Is there a gap in a qubit chain with the move 011 ↔ 110?

Each site of an infinite chain has the states |0⟩, |1⟩, and H = Σhᵢ, where hᵢ acts on 3 consecutive sites as P₁ + P₂, with orthogonal projectors on
P₁: 3|011⟩ − 2|110⟩
P₂: the span of |010⟩, |100⟩, |111⟩
Bound Δ, the infimum of the positive spectrum over all finite defects and domain walls between zero-energy states.

All bounds are rounded outwards (lower ones down, upper ones up). The percentage width comes from the printed bounds, as does the percentage after “at least”, which is rounded down.

The moves conserve the count N(1). Up to period 3, the repeating pattern on which no term acts is 0.

Upper bounds. H maps a finite defect in such patterns only to other shapes and positions of it, and any positive level among these is at least Δ (z is the Bloch phase per step, tried at ±1). A search of hundreds of defects for low levels gave these examples:
- …000 1 000… cannot move. On it H = 2.
- …000 11 000… only hops, in steps of 1. On it 13H = 26 − 6z − 6z⁻¹. At z = 1 this is 14/13.

On 4 sites, h₁+h₂ splits the strings on which it acts into connected classes:
0010 (and 4 more with this spectrum): 1
0011 0110 1100: [[9,−6,0], [−6,13,−6], [0,−6,17]]/13, characteristic polynomial (x − 1)(169x² − 338x + 81), eigenvalues (13 − 2√22)/13, 1, (13 + 2√22)/13
0100 (and 1 more with this spectrum): 2
0111 1101: [[22,−6], [−6,4]]/13, characteristic polynomial 13x² − 26x + 4, eigenvalues (13 − 3√13)/13, (13 + 3√13)/13
1011 1110: [[9,−6], [−6,17]]/13, characteristic polynomial 13x² − 26x + 9, eigenvalues (13 − 2√13)/13, (13 + 2√13)/13

On 5 sites, h₁+h₂+h₃ has these classes:
00010 (and 4 more with this spectrum): 1
00011 00110 01100 11000: [[9,−6,0,0], [−6,13,−6,0], [0,−6,26,−6], [0,0,−6,17]]/13, characteristic polynomial (x − 1)(169x³ − 676x² + 721x − 162), eigenvalues 0.306, 1, 1.32, 2.37
00100 (and 5 more with this spectrum): 2
00111 01101 11001: [[22,−6,0], [−6,13,−6], [0,−6,17]]/13, eigenvalues 7/13, 19/13, 2
01011 01110 11010: [[22,−6,0], [−6,26,−6], [0,−6,17]]/13, eigenvalues 1, 20/13, 32/13
01111 11011 11110: [[35,−6,0], [−6,13,−6], [0,−6,30]]/13, characteristic polynomial 169x³ − 1014x² + 1823x − 870, eigenvalues 0.753, 2.41, 2.84
10011 10110 11100: [[22,−6,0], [−6,13,−6], [0,−6,30]]/13, characteristic polynomial 169x³ − 845x² + 1264x − 516, eigenvalues 0.663, 1.85, 2.48
10111 11101: [[22,−6], [−6,17]]/13, eigenvalues 1, 2
11111: 3

A short certificate, checked exactly, is M = 0.6{h₁,h₂} + 0.4{h₂,h₃} + {h₁,h₃} + ΣᵢΣ_P aᵢ(P) Pᵢ ≥ 0, where h = ΣP:
projector | a₁, a₂, a₃ | 1 − Σa
P₁ | 0.12, 0.3, 0.21 | 0.37
P₂ | 0.01, 0.4, 0.22 | 0.37
The anticommutators have total weight 1 at each distance up to 2, as in H², and farther terms commute and have products ≥ 0. So the translates of M add up to at most H² − 0.37H, and Δ ≥ 0.37. On each class of connected states on which a term acts, M is
00010: 11/50
00011 00110 01100 11000: [[2457,−3798,1440,0], [−3798,7482,−9660,2160], [1440,−9660,38562,−14856], [0,2160,−14856,13624]]/16900, eigenvalues 0.00135, 0.298, 0.541, 2.84
00100 (and 1 more with this spectrum): 71/50
00101 (and 1 more with this spectrum): 2/5
00111 01101 11001: [[4147,−2175,540], [−2175,1821,−1764], [540,−1764,3406]]/4225, eigenvalues 0.00383, 0.749, 1.47
01000 (and 1 more with this spectrum): 161/100
01010 (and 1 more with this spectrum): 223/100
01011 01110 11010: eigenvalues 0.230, 1.01, 3.22
01111 11011 11110: eigenvalues 0.00652, 2.63, 4.22
10000 (and 1 more with this spectrum): 1/100
10011 10110 11100: eigenvalues 0.00513, 1.77, 3.14
10111 11101: [[1276,−780], [−780,613]]/1300, eigenvalues 0.0746, 1.38
11111: 463/100

Lower bounds. Let εₘ be the least nonzero level of m consecutive terms with open ends. Terms more than 2 apart commute, so their products are ≥ 0, and ‖h‖ ≤ 1. Squaring the block and adding its translates, as Knabe did, then gives Δ ≥ (mεₘ − 2²)/(m − 2), which no length below makes positive. More flexibly, a semidefinite program makes Σᵢⱼhᵢhⱼ/(m − |i − j|) − γΣhᵢ/m + Y⊗1 − 1⊗Y ≥ 0 on the block, where Y acts on the excited states of m − 1 terms, within each class of strings that they connect. Over all translates Y cancels and only distant products are missing, so H² ≥ γH and Δ ≥ γ.
m | largest matrix | εₘ ≥ | in the class of | unknowns in Y | γ | seconds
3 | 4 | 0.3055 | 00011 | 19 | 0.511 | 0.05
4 | 6 | 0.3080 | 000011 | 49 | 1.07692 | 0.1
5 | 10 | 0.3082 | 0000011 | – | not run | 0.03
6 | 15 | 0.3082 | 00000011 | – | not run | 0.05
7 | 21 | 0.3082 | 000000011 | – | not run | 0.08
8 | 35 | 0.3082 | 0000000011 | – | not run | 0.1
9 | 56 | 0.3082 | 00000000011 | – | not run | 0.3

What mattered at m = 4. Each version of that inequality is limited by a worst block state (uncertified), whose products at distance 0, 1, … add up to about the best γ, in units of its energy. With Y = 0 it has <1, 3, 59, 38% of its energy on successive terms, whereas Y forces equal shares.
version | % of its energy in the leading parts of h | products by distance | γ
Y = 0 | P₁: 92, P₂: 8 | 1.000, −1.022, 0.171, ≈0 | 0.149
no products beyond distance 2 | P₁: 62, P₂: 38 | 1.000, −0.293, −0.195 | 0.511
full | P₂: 93, P₁: 7 | 1.000, −0.352, 0.429, ≈0 | 1.07692

So 1.07692 ≤ Δ ≤ 14/13, a width of under 0.001% of the upper bound. The level ε₉ ≤ 0.3083, with ≈0, ≈0, ≈0, ≈0, ≈0, <1, 5, 58, 37% of its energy on successive terms, lies at least 71% below Δ: the ends put it inside the bulk gap.